Delsarte–Yudin and Cohn–Woo three-point bounds for 32 particles on the sphere S³ with the Riesz repulsion 1/r⁶

N = 32 classical particles lie on the unit sphere in ℝ⁴, and r is the chord between two. The energy E sums 1/r⁶ over all 496 pairs, and E₀ is its minimum.

Bounds are rounded outwards (lower ones down, upper ones up). The percentages that pairs and triples leave or close come from the printed bounds.

With t = x·y = 1 − r²/2, a pair has f(t) = 1/(2 − 2t)³. The zonal polynomials of S³ are P₁ = t, P₂ = (4t² − 1)/3, P₃ = 2t³ − t, P₄ = (16t⁴ − 12t² + 1)/5, P₅ = (16t⁵ − 16t³ + 3t)/3, P₆ = (64t⁶ − 80t⁴ + 24t² − 1)/7, P₇ = 16t⁷ − 24t⁵ + 10t³ − t, … By the addition theorem, each structure factor S_k = 1 + (1/16) Σ_pairs P_k(t) is a sum of squares. For h = Σ c_k P_k,
E = 512 c₀ − 16 h(1) + Σ_pairs (f − h) + 16 Σ_(k≥1) c_k S_k,
so E₀ ≥ 512 c₀ − 16 h(1) if h ≤ f and c₁, c₂, … ≥ 0.

Where should h touch f? The uniform moments are ⟨t^j⟩ = 0, 1/4, 0, 1/8, 0, 5/64, 0, … If S₁ to S_m vanished, a particle's 31 partners would have Σ t^j = 32⟨t^j⟩ − 1 = −1, 7, −1, 3, −1, 3/2, −1, … up to j = m. Rule m, the Gauss or Radau quadrature for these sums, puts w partners at each root t of a polynomial. As f's derivatives are nonnegative, its Hermite interpolant there is an h ≤ f. Each has c_k ≥ 0, and proves E₀ ≥ 16 Σ w f. The last column is the rule's own 1 + Σ w P_(m+1)(t), which no real configuration can make negative. All entries are calculated from the unrounded t and w.
m | polynomial | t (w) | f(t) | lower bound | S_(m+1)
1 | 31t + 1 | −1/31 (31) | 0.1136 | 56 | −9.3
2 | (t + 1)(5t − 1) | −1 (6), 1/5 (25) | 0.01563, 0.2441 | 99 | −9.6
3 | 9t² + t − 2 | −0.530 (14.74), 0.419 (16.26) | 0.03489, 0.6377 | 174.1 | −4.3
4 | (t + 1)(6t² − t − 1) | −1 (2), −1/3 (16.2), 1/2 (12.8) | 0.01563, 0.05273, 1.000 | 218.9 | −3.6
5 | 18t³ + 6t² − 7t − 1 | −0.752 (6.36), −0.134 (14.33), 0.553 (10.31) | 0.02324, 0.08579, 1.395 | 252.1 | −0.51
6 | (t + 1)(24t³ + 6t² − 9t − 1) | −1 (0.4), −0.700 (6.76), −0.107 (13.77), 0.557 (10.06) | 0.01563, 0.02542, 0.09220, 1.440 | 255.0 | 3.3
At m = 7, 8t⁴ + 40t³ + 9t² − 15t − 2 has a root outside (−1, 1). Rule 6 has S₈ = 3.9, S₉ = −2.0, S₁₀ = 0.38, S₁₁ = 1.1, S₁₂ = 1.2. Imposing S_k ≥ 0 up to k = 22 gives 256.7.

For an explicit h of degree 6, round the nodes to −1, −0.7, −0.7, −0.1, −0.1, 0.55, 0.55 (doubled where h is tangent). Calculated unrounded and shown to 4 decimals, f's divided differences are
order 0: 0.0156, 0.0254, 0.0254, 0.0939, 0.0939, 1.3717, 1.3717
order 1: 0.0327, 0.0449, 0.1141, 0.2561, 1.9659, 9.1449
order 2: 0.0406, 0.1154, 0.2367, 2.6304, 11.0447
order 3: 0.0831, 0.2022, 1.915, 12.9451
order 4: 0.1323, 1.3702, 8.8241
order 5: 0.7986, 5.9631
order 6: 3.3319
h = 0.0156 + 0.0327(t + 1) + 0.0406(t + 1)(t + 0.7) + 0.0831(t + 1)(t + 0.7)² + 0.1323(t + 1)(t + 0.7)²(t + 0.1) + 0.7986(t + 1)(t + 0.7)²(t + 0.1)² + 3.3319(t + 1)(t + 0.7)²(t + 0.1)²(t − 0.55)
= 0.1189 + 0.2441t − 0.0109t² + 0.9253t³ + 5.3741t⁴ + 7.6291t⁵ + 3.3319t⁶
= 1.0482 + 3.0908 P₁ + 4.4204 P₂ + 4.2772 P₃ + 2.9809 P₄ + 1.4304 P₅ + 0.3644 P₆.
Here f − h = (t + 1)(t + 0.7)²(t + 0.1)²(t − 0.55)² f⁽⁷⁾(ξ)/5040 ≥ 0, h(1) = 17.612 and E₀ ≥ 254.

Could real particles follow rule 6? Call its shells A, B, C, D. The polynomials ℓ_a = Σ ℓ_ak P_k that are 1 on shell a and 0 on the others are −0.05 − 0.3 P₁ − 0.45 P₂ − 1.2 P₃, 0.3483 − 0.0444 P₁ + 1.8428 P₂ + 2.2355 P₃, 0.2967 − 0.7184 P₁ − 2.4352 P₂ − 1.42 P₃, 0.405 + 1.0628 P₁ + 1.0424 P₂ + 0.3845 P₃. Sums of their products would be uniform averages, so a pair in shell c, at t, would carry 32 Σ ℓ_ak ℓ_bk P_k(t)/n_k − ℓ_a(1)δ_bc − ℓ_b(1)δ_ac triangles with the other sides a and b, where n_k = 1, 4, 9, 16 counts harmonics. The table uses the unrounded t and ℓ, and takes each triangle on one of its sides.
ab on c | Gram determinant | count
AA on A | −4 | 1.2
AB on A | −2.892 | −2.629
AC on A | −1.225 | 2.566
AD on A | −0.196 | −1.737
BB on A | −1.963 | 5.946
BC on A | −0.652 | −6.555
BD on A | −0.021 | 10.002
CC on A | −0.046 | 15.74
CD on A | −0.203 | 2.02
DD on A | −1.242 | −0.221
BB on B | −1.159 | −0.888
BC on B | −0.097 | 2.203
BD on B | 0.255 | 4.097
CC on B | 0.471 | 6.743
CD on B | 0.271 | 5.214
DD on B | −0.547 | 0.162
CC on C | 0.963 | 4.644
CD on C | 0.679 | 4.36
DD on C | 0.301 | 3.085
DD on D | 0.415 | 4.743
The count is negative for AB on A, AD on A, BC on A, DD on A and BB on B. The count is positive, although a negative determinant forbids the triangle, for AA on A, AC on A, BB on A, BD on A, CC on A, CD on A, BC on B and DD on B.

For three distinct particles x, y, z let u = x·y, v = x·z, p = y·z − uv and q = (1 − u²)(1 − v²). The zonal polynomials of the azimuths about x become Q₀ = 1, Q₁ = p, Q₂ = (3p² − q)/2, Q₃ = (5p³ − 3pq)/2, Q₄ = (35p⁴ − 30p²q + 3q²)/8, Q₅ = (63p⁵ − 70p³q + 15pq²)/8, … Averaged over triples, M_k[i, j] = 30⟨u^i v^j Q_k⟩ + ⟨u^(i+j) (1 − u²)^k⟩ is positive semidefinite, by the same addition theorem, and the Gram determinant requires q ≥ p². A semidefinite program adds this up to total degree D, and interval arithmetic verifies its bound.
D | moments | nearest shells t (w) with w > 0.06, uncertified | lower bound | seconds
12 | 101 | …, −0.53 (2.3), −0.26 (5.1), −0.03 (9.1), 0.51 (1.3), 0.57 (8.6) | 257.4 | 0.8
14 | 146 | …, −0.29 (6.1), −0.08 (6.1), 0.09 (3.2), 0.55 (6.1), 0.58 (3.5) | 259.40 | 3.0
16 | 203 | …, −0.17 (8.2), 0.06 (4.7), 0.29 (0.4), 0.56 (8.8), 0.61 (0.6) | 260.19 | 11

The best of 1000 numerical descents has, numerically, 11 kinds of site, with t from −0.923 to 0.616. Its verified energy gives 260.19 ≤ E₀ ≤ 268.32. Pairs alone leave 4.3% of the upper bound. Triples close 6.0% of that at D = 12, 23.2% at D = 14 and 30.0% at D = 16, leaving 3.0%.

At D = 14 the gain over pairs (uncertified) falls to 95% without M₀, 22% without M₁, 61% without M₂, 52% without M₃, 92% without M₄ and 76% without M₅. It stays above 95% without q ≥ p². These tests don't cover the other constraints. At D = 16, S₁ to S₁₀ are 0, 0.00020, 0.00011, 0.0031, 0.0038, 0.20, 3.6, 1.9, 0.23, 0.32 in the relaxed optimum (where 0 means under 10⁻⁴) and 0.00037, 0.0040, 0.010, 0.014, 0.067, 0.33, 3.3, 1.8, 0.19, 0.77 in the trial. On the trial, the certificate's slack comes from penalized triangles (41%), M₄ (18%), M₂ (10%), M₅ (10%), M₁ (9%), M₃ (7%) and smaller terms (5%). No pair's slack can exceed the gap, so interval bounds on it show that a ground state has every r ≥ 0.55.